Two strictly correlated electrons in a dome-shaped cloud with a dome-shaped core

In continuous three-dimensional space, two electrons have a density ρ that is the sum of a part ∝ (1 − r²/4)^(3/2) for r < 2, holding 1.2, and a part ∝ (1 − r²/16)² for r < 4, holding 0.8. Pairs at distance d repel with w = 1/d. V is the least mean repulsion of any plan, a joint distribution of the two positions with density ρ.

Bounds on the repulsion are rounded outwards (lower ones down, upper ones up). Gaps come from the printed numbers.

The distance is at most r₁ + r₂, with equality on opposite sides of the centre. Its mean is therefore at most ∫rρ ≈ 1.2·1.164 + 0.8·2.1875 ≈ 3.147, and as w is falling and convex, V ≥ w(∫rρ) ≥ 0.317. Placing the second electron at −r₁ gives V ≤ ∫ρ/(4r) ≤ 0.415. Convexity also makes it best to match small radii with large ones, since swapping partners brings two distances closer together whenever one pair has both larger radii. With N(r) the mean number within r, the optimal plan has N(r₁) = t and N(r₂) = 2 − t, for t uniform in (0, 1). The two radii meet at r = 1.42.

To bound its energy, cut t into K equal slices. Since w is convex, a pair's mean repulsion in a slice is at least w at its mean distance (Jensen), and at most the chord of w there, drawn across all distances that the positions' ranges allow (w at the least, if they are unbounded). For K = 5, with the chords from unrounded radii:
t | inner radius | outer radius | mean distance | repulsion ≥ | ≤
0 to 0.2 | 0 to 0.736 | 2.75 to 4.00 | 0.5446 + 3.118 | 0.2730 | 0.2937
0.2 to 0.4 | 0.736 to 0.954 | 2.22 to 2.75 | 0.8518 + 2.477 | 0.3004 | 0.3044
0.4 to 0.6 | 0.954 to 1.12 | 1.79 to 2.22 | 1.041 + 1.973 | 0.3317 | 0.3351
0.6 to 0.8 | 1.12 to 1.28 | 1.58 to 1.79 | 1.2005 + 1.6774 | 0.3474 | 0.3488
0.8 to 1 | 1.28 to 1.42 | 1.42 to 1.58 | 1.349 + 1.502 | 0.3507 | 0.3518

Averaging over the slices, with the last upper bound standing for V in gap/V:
K | V ≥ | V ≤ | gap/V | time
1 | 0.317 | 0.480 | 51% | <0.01 s
2 | 0.320 | 0.360 | 12% | <0.01 s
5 | 0.32064 | 0.32676 | 1.9% | 0.01 s
20 | 0.32082 | 0.32130 | 0.15% | 0.04 s
100 | 0.3208324 | 0.3208601 | 0.0086% | 0.2 s
500 | 0.32083292 | 0.32083470 | 0.00055% | 0.8 s

The dual certificate is the Kantorovich potential u, with u′(r) = w′(r + f), where f is the partner's radius, and u(∞) = 0. Then u(r₁) + u(r₂) − w(d) is greatest on the plan, where it equals 0.604, so V = ∫ρu − 0.604. Uncertified values:
r | N(r) | f | w(r + f) | u(r) | u(f)
0.26 | 0.010 | 3.62 | 0.258 | 0.587 | 0.275
0.45 | 0.049 | 3.3025 | 0.266 | 0.574 | 0.296
0.66 | 0.148 | 2.91 | 0.280 | 0.559 | 0.326
0.85 | 0.295 | 2.486 | 0.300 | 0.543 | 0.361
1 | 0.451 | 2.084 | 0.324 | 0.528 | 0.400
1.1 | 0.570 | 1.826 | 0.342 | 0.517 | 0.429
1.2 | 0.699 | 1.675 | 0.348 | 0.505 | 0.447
1.3 | 0.833 | 1.555 | 0.350 | 0.493 | 0.461
1.5 | 1.099 | 1.35 | 0.351 | 0.468 | 0.487
1.7 | 1.325 | 1.18 | 0.347 | 0.444 | 0.507
2.2 | 1.594 | 0.960 | 0.316 | 0.388 | 0.532
2.9 | 1.850 | 0.663 | 0.281 | 0.326 | 0.558